Moment hierarchy for the spin-1/2 XXZ model on the bilayer kagome lattice, J = (1, −0.2), Δ = 3

Spins 1/2 with Pauli matrices X, Y, Z sit on the infinite bilayer kagome lattice. Its 2D cell has six sites (A1 to A6), and A2(0,1) is A2 shifted by (0,1) cells. Each cell's 15 bonds form two symmetry classes:
class 1, J₁ = 1: A1–A2, A1–A2(0,1), A1–A3, A1–A3(−1,1), A2–A3, A2–A3(−1,0), A4–A5, A4–A5(−1,1), A4–A6, A4–A6(0,1), A5–A6, A5–A6(1,0) (in a layer, making separate nets)
class 2, J₂ = −0.2: A1–A4, A2–A6, A3–A5 (rungs, making dimers)
H = Σ J (XᵢXⱼ + YᵢYⱼ + Δ ZᵢZⱼ) counts each bond once, with Δ = 3. Bound the ground-state energy per site, e.

Bounds and proved ranges are rounded outwards (lower ends down, upper ends up). Gaps and percentages come from the printed numbers.

Let t₁, t₂ be the means of ⟨XX + YY⟩ over each class and z₁, z₂ those of ⟨ZZ⟩ over each class. Then e = 2t₁ − 0.1 t₂ + 6z₁ − 0.3 z₂. Averaged over spin rotations about z, a bond has ⟨XX⟩ = ⟨YY⟩ = t/2. Squares give a first bound. Products are symmetrized, so that anticommuting strings cancel, and a string outside H is bounded by ±1.
Call A1 site 0 and A2, A3, A2(0,1), A3(−1,1), A4 sites 1 to 5, with T₁ = X₀X₁+X₀X₂+X₀X₃+X₀X₄+Y₀Y₁+Y₀Y₂+Y₀Y₃+Y₀Y₄, T₂ = X₀X₅+Y₀Y₅, T₃ = Z₀Z₁+Z₀Z₂+Z₀Z₃+Z₀Z₄ and T₄ = Z₀Z₅. For V = 4.29 + 0.44 T₁ + T₃ − 0.18 T₄,
  0 ≤ V² = 18.4041 + 3.7752 T₁ + 8.58 T₃ − 1.5444 T₄ + 0.1936 T₁² + 0.88 T₁T₃ − 0.1584 T₁T₄ + T₃² − 0.36 T₃T₄ + 0.0324 T₄².
On average T₁ = 4t₁, T₃ = 4z₁, T₄ = z₂, T₁² ≤ 24 + 4t₁ − 8z₁, T₁T₃ = −4t₁, T₁T₄ = 0, T₃² ≤ 12 + 4z₁, T₃T₄ ≥ −4 and T₄² = 1, so 12.3552 t₁ + 36.7712 z₁ − 1.5444 z₂ ≥ −36.5229.
Multiplying by 0.1619 gives e ≥ −5.91306 + R, with the remainder R = −0.00031 t₁ − 0.1 t₂ + 0.04675 z₁ − 0.04997 z₂ (rounded away from zero). Since t₁ ≤ 2, t₂ ≤ 2, z₁ ≥ −1 and z₂ ≤ 1, R ≥ −0.29734. So e ≥ −6.2104.

Any state bounds e from above. These repeat a unit along the given cell vectors, perhaps with commuting or disjoint gates on top, so that interval arithmetic can evaluate them on the infinite lattice.
optimized unit | repeated by | e ≤
six unentangled spins | (1,0) (0,1) | −2.4122
six spins with 15 commuting gates exp(−iθSᶻSᶻ), one a bond, in local axes | (1,0) (0,1) | −2.8002
two 12-site clusters | (2,−2) (1,1) | −2.8752
two 12-site clusters joined by four 4-site gates | (2,0) (0,2) | −2.9526

The matrix ⟨P†Q⟩ over any list of operators is positive semidefinite in every state. A ground state averaged over symmetries keeps its energy, so entries can be equated under translations and 24 point operations, and many vanish or coincide by spin symmetries and time reversal. Optimizing over the remaining entries, or moments, is a semidefinite program, whose dual certificate is verified in interval arithmetic. The list is centred on A1, with 1 included, and reach is the sum of an operator's sites' distances from the centre, in bonds. For example, with A1, A2, A4, A3 as sites 0 to 3, the matrix's real part includes
P \ Q | X₀ | X₁ | X₂ | iZ₀Y₂ | iZ₀Y₃
X₀ | 1 | (1/2)t₁ | (1/2)t₂ | (1/2)t₂ | (1/2)t₁
X₁ | (1/2)t₁ | 1 | ⟨X₁X₂⟩ | 0 | 0
X₂ | (1/2)t₂ | ⟨X₁X₂⟩ | 1 | −z₂ | 0
iZ₀Y₂ | (1/2)t₂ | 0 | −z₂ | 1 | ⟨X₁X₂⟩
iZ₀Y₃ | (1/2)t₁ | 0 | 0 | ⟨X₁X₂⟩ | 1

rung | operators added (how many) | moments | e ≥ | relative gap to −2.9526 | uncertified t₁, t₂, z₁, z₂ | seconds
1 | X, Y, Z to reach 1 (18); H's own bond strings to reach 1 (15) | 10 | −4.0679 | 38% | −0.59, 0.29, −0.44, 0.70 | <0.1
2 | X, Y, Z to reach 3 (120); H's own bond strings to reach 4 (87) | 262 | −3.5405 | 20% | −0.67, 0.37, −0.33, 0.57 | 0.1
3 | other Pauli strings on bonds to reach 3 (138) | 423 | −3.4947 | 18% | −0.67, 0.31, −0.33, 0.43 | 0.3
4 | products of spins two steps apart to reach 2 (180) | 1007 | −3.4124 | 16% | −0.64, 0.22, −0.33, 0.40 | 1
5 | three-spin products to reach 2 (270) | 1287 | −3.3099 | 12% | −0.60, 0.22, −0.33, 0.39 | 3
6 | other Pauli strings on bonds to reach 5 (366); products of spins two steps apart to reach 4 (702); three-spin products to reach 3 (702) | 5724 | −3.2402 | 9.7% | −0.58, 0.16, −0.33, 0.37 | 90
Three-spin products live on connected triples.

Starting from rung 5's −3.3099, each group of operators is either dropped or extended by one shell, and the extensions' gains were used to choose rung 6:
operators | e ≥ if dropped | next reach (how many) | moments | e ≥ if extended
X, Y, Z | −3.3241 | 4 (216) | 2115 | −3.3098
H's own bond strings | −3.3141 | 5 (183) | 1902 | −3.3052
other Pauli strings on bonds | −3.3333 | 4 (174) | 1425 | −3.3097
products of spins two steps apart | −3.3229 | 3 (288) | 1909 | −3.2944
three-spin products | −3.4124 | 3 (702) | 1691 | −3.2747
Dropping three-spin products costs most, 0.1025 or 29% of that rung's gap. Of the extensions that were run, that of three-spin products gains most, 0.0352 or 9.9% of that rung's gap.

Rung 6 raises the −6.2104 worked out above to −3.2402, with a separate certificate that isn't printed. So −3.2402 ≤ e ≤ −2.9526, which is 0.5404 to 0.8280 below the unentangled state's −2.4122. Minimizing and maximizing a mean under rung 5 and e ≤ −2.9526 bounds it too.
symmetry-averaged mean | rung 6, uncertified | best trial state | proved range
t₁ | −0.577 | −0.467 | −0.645 to −0.345
t₂ | 0.164 | 0.000 | −0.801 to 1.005
z₁ | −0.327 | −0.316 | not run
z₂ | 0.373 | 0.398 | −0.590 to 0.878
XX on A1–A5 (2 steps) | −0.052 | not run | −0.263 to 0.244
XX on A1–A2(1,0) (2 steps) | 0.043 | not run | −0.244 to 0.400
XX on A1–A1(1,0) (3 steps) | −0.037 | not run | −0.620 to 0.586
XX on A1–A5(−1,0) (3 steps) | 0.028 | not run | not run
XX on A1–A4(1,0) (4 steps) | −0.026 | not run | not run

At other values of Δ, rung 5 and a state with commuting gates, its repeating unit and angles chosen afresh for each row, give these bounds, beside the rung's uncertified means:
Δ | e ≥ | e ≤ | relative gap | t₁ | t₂ | z₁ | z₂ | XX on A1–A5
0 | −1.3421 | −1.1818 | 14% | −0.63 | 0.81 | −0.28 | −0.18 | −0.17
1 | −1.9524 | −1.5741 | 24% | −0.63 | 0.40 | −0.32 | 0.20 | −0.13
2 | −2.6207 | −2.1645 | 21% | −0.61 | 0.28 | −0.32 | 0.32 | −0.10
4 | −4.0104 | −3.4662 | 16% | −0.59 | 0.18 | −0.33 | 0.45 | −0.07
5 | −4.7187 | −4.1538 | 14% | −0.57 | 0.15 | −0.33 | 0.50 | −0.06
7 | −6.1522 | −5.5737 | 10% | −0.55 | 0.11 | −0.33 | 0.58 | −0.05